Rydberg blockade on a 22-site patch of the kagome lattice, at detuning Δ = 1

22 atoms sit on a triangular grid of spacing 1 (dots are empty):
 .   .   .   .   1   2   3   .   .
   .   .   .   4   .   5   .   .
 .   .   .   6   7   8   9  10  11
   .   .   .   .  12   .  13   .
14  15  16  17  18  19  20   .   .
   .   .   .  21   .  22   .   .
A radius of 2.3 blockades 86 pairs. No such pair may be doubly excited. In units of half the Rabi frequency, H = −Σ σˣᵢ − Δk on the allowed configurations, where k counts excited atoms and Δ = 1. Bound the lowest energy E₀.

Bounds, including those on Hψ/ψ, ⟨k⟩ and the cliques' levels, are rounded outwards (lower ones down, upper ones up). Widths come from the printed bounds.

Keeping the blockade only inside the cliques {1,4,6,7}, {2,3,5,8,9}, {10,11}, {12,13,19,20,22}, {14,15}, {16,17,18,21} enlarges the space, which can only lower the energy. Each clique is then a superatom whose drive grows as √size, with lowest level −(1 + √(1 + 4×5))/2 > −2.792, −(1 + √(1 + 4×4))/2 > −2.562 and −(1 + √(1 + 4×2))/2 = −2, so E₀ ≥ −2×2.792 − 2×2.562 − 2×2 = −14.708.

Off-diagonal elements are ≤ 0, so E₀ ≥ min Hψ/ψ for any ψ > 0 (Barta). The N(k) configurations with k excitations leave at most F(k) atoms free to be excited. Take ψ = 0.66ᵏ. Then Hψ/ψ (last column) is lowest for an excited set that leaves the most free:
k | N | such a set | its free atoms | F | −k/0.66 − k − 0.66F ≥
0 | 1 | {} | {1…22} | 22 | −14.52
1 | 22 | {14} | {1…13,17…22} | 19 | −15.06
2 | 145 | {11,14} | {1…8,12,17…22} | 15 | −14.94
3 | 366 | {3,11,14} | {4,6,7,12,17…22} | 10 | −14.15
4 | 356 | {11,14,20,21} | {1…7} | 7 | −14.69
5 | 112 | {3,11,14,20,21} | {4,6,7} | 3 | −14.56
6 | 12 | {2,6,11,14,20,21} | {} | 0 | −15.1
So this ψ gives E₀ ≥ −15.10. From above, ψ = 0.7ᵏ weights the rows by N×0.49ᵏ ≈ 1, 10.8, 34.8, 43.1, 20.5, 3.16, 0.166. The unrounded weights give ⟨k⟩ ≥ 2.7178, so E₀ ≤ −(1 + 2/0.7)⟨k⟩ ≤ −10.48.

Now let ψ be any function of k. Barta gives E₀ ≥ −14.58 if every ratio r(k) = ψ(k+1)/ψ(k) has F(k)r(k) ≤ 14.58 − k − k/r(k−1). Rounding each down:
  r(0) = 14.58/22 → 0.662
  r(1) = (14.58 − 1 − 1/0.662)/19 → 0.635
  r(2) = (14.58 − 2 − 2/0.635)/15 → 0.628
  r(3) = (14.58 − 3 − 3/0.628)/10 → 0.68
  r(4) = (14.58 − 4 − 4/0.68)/7 → 0.671
  r(5) = (14.58 − 5 − 5/0.671)/3 → 0.709
and finally 14.58 − 6 − 6/0.709 ≈ 0.12 ≥ 0. This is a tridiagonal eigenproblem with squared off-diagonals (k+1)F(k) = 22, 38, 45, 40, 35, 18. Rayleigh's upper bound replaces F(k) by its mean (k+1)N(k+1)/N(k), giving 22, 2²×145/22 ≈ 26.4, 3²×366/145 ≈ 22.7, 4²×356/366 ≈ 15.6, 5²×112/356 ≈ 7.87, 6²×12/112 ≈ 3.86.

Barta's and Rayleigh's bounds, each optimized separately, with parameters counted after symmetry and widths relative to the 5.4606 that driving provably gains below −6:
  ψ(k), from the two tridiagonal eigenvalues (6 parameters): [−14.5714, −10.6008], 73%
  a factor per excited atom (22 parameters, 0.2 s): [−13.5340, −11.3742], 40%
  × a function of k (27 parameters, 0.1 s): [−12.7870, −11.3928], 26%
  × a factor per free atom (47 parameters, 0.8 s): [−11.7705, −11.4534], 5.8%
  eigenvector (all 1014 configurations): [−11.4607, −11.4606]

Eigenvectors also give E₀ ≥ −10.6332 at Δ = 0.75 and −12.3917 at 1.25. By concavity in Δ, the ground state's ⟨k⟩ lies between 4(11.4606 − 10.6332) = 3.3096 and 4(12.3917 − 11.4606) = 3.7244.